Testing the harmonic approximation for a well between two plateaus

(a) A particle on the line has H = −d²/dx² + V with V = −2 tanh⁴x + (1/2) tanh³x + 12 tanh²x (ħ²/2m = 1). E₀ is its lowest energy. Let C be the estimate of E₀ from the harmonic approximation at the minimum of V. Prove or refute the claim E₀ ≥ C.
(b) As in (a), with V = −2 tanh⁴x + 4 tanh³x + 12 tanh²x.

Bounds are rounded outwards (lower ones down, upper ones up), and in the proof C is rounded towards E₀. Gaps and percentages come from the rounded numbers as printed.

(a) Put t = tanh x ∈ (−1, 1), so that t′ = 1 − t² and V = −2t⁴ + t³/2 + 12t², which tends to 19/2 on the left and 21/2 on the right.

V has its least value 0 at t = 0, where its second derivative in x is 24. So C = √12 = 2√3 > 3.464.

Take ψ = φ = sech³x, so that ψ′/φ = −3t. Averaging over the normalized φ², (n + 6)⟨tⁿ⁺¹⟩ = n⟨tⁿ⁻¹⟩, so ⟨t²⟩ = 1/7, ⟨t³⟩ = 0 and ⟨t⁴⟩ = 1/21. Then
  kinetic = ⟨9t²⟩ = 9/7
  potential = ⟨−2t⁴ + t³/2 + 12t²⟩ = −2/21 + 12/7 = 34/21
and E₀ ≤ 9/7 + 34/21 = 61/21 < 2.905. That is less than C, so the claim is false.

A valid lower bound. For real W(x), integrating ‖ψ′ + Wψ‖² by parts gives H = A†A + U, with A = d/dx + W and U = V + W′ − W². As A†A ≥ 0, E₀ ≥ inf U, and a number lies under U if the difference can be written with no negative term. With W = bt³ + at, U = −b²t⁶ − (2ab + 3b + 2)t⁴ + t³/2 + (−a² − a + 3b + 12)t² + a, and inf U is largest near a = 2.86 and b = −0.284. For W = 57t/20 − 3t³/10,
  W′ = 9t⁴/10 − 15t²/4 + 57/20 and W² = 9t⁶/100 − 171t⁴/100 + 3249t²/400
  U = −9t⁶/100 + 61t⁴/100 + t³/2 + 51t²/400 + 57/20
  U − 57/20 = −9t⁶/100 + 61t⁴/100 + t³/2 + 51t²/400 = (25/51)t²(t + 51/100)² + (9/100)t⁴(t + 1)(1 − t) + 38t⁴/1275 ≥ 0
so E₀ ≥ 57/20 = 2.85.

So 2.850 ≤ E₀ ≤ 2.905, a gap of 1.9% of the zero-point energy. Numerically (uncertified) E₀ ≈ 2.8987. On the same scale the lower bound misses it by 1.7%, and the upper by 0.22%. C ≈ 3.4641 lies above the numerical E₀ by 20% of that scale.

(b) Put t = tanh x ∈ (−1, 1), so that t′ = 1 − t² and V = −2t⁴ + 4t³ + 12t², which tends to 6 on the left and 14 on the right.

V has its least value 0 at t = 0, where its second derivative in x is 24. So C = √12 = 2√3 > 3.464.

Take ψ = φ = e^(−x/4) (sech x)^(5/2), so that ψ′/φ = −5t/2 − 1/4. Averaging over the normalized φ², (n + 5)⟨tⁿ⁺¹⟩ = n⟨tⁿ⁻¹⟩ − (1/2)⟨tⁿ⟩, so ⟨t⟩ = −1/10, ⟨t²⟩ = 7/40, ⟨t³⟩ = −23/560 and ⟨t⁴⟩ = 611/8960. Then
  kinetic = ⟨25t²/4 + 5t/4 + 1/16⟩ = 35/32 − 1/8 + 1/16 = 33/32
  potential = ⟨−2t⁴ + 4t³ + 12t²⟩ = −611/4480 − 23/140 + 21/10 = 8061/4480
and E₀ ≤ 33/32 + 8061/4480 = 12681/4480 < 2.831. That is less than C, so the claim is false.

A valid lower bound. With W = bt³ + at, U = −b²t⁶ − (2ab + 3b + 2)t⁴ + 4t³ + (−a² − a + 3b + 12)t² + a, and inf U is largest near a = 2.50 and b = −0.693. For W = 5t/2 − 3t³/4,
  W′ = 9t⁴/4 − 19t²/4 + 5/2 and W² = 9t⁶/16 − 15t⁴/4 + 25t²/4
  U = −9t⁶/16 + 4t⁴ + 4t³ + t² + 5/2
  U − 39/16 = −9t⁶/16 + 4t⁴ + 4t³ + t² + 1/16 = (t + 2/3)²[(81/68)(t − 68/243)² + t²(t + 1)(21/16 − 9t/16) + 203t²/272] + (256/729)(t + 47/192)² ≥ 0
so E₀ ≥ 39/16 > 2.437.

So 2.437 ≤ E₀ ≤ 2.831, a gap of 14% of the zero-point energy. Numerically (uncertified) E₀ ≈ 2.8123. On the same scale the lower bound misses it by 13%, and the upper by 0.66%. C ≈ 3.4641 lies above the numerical E₀ by 23% of that scale.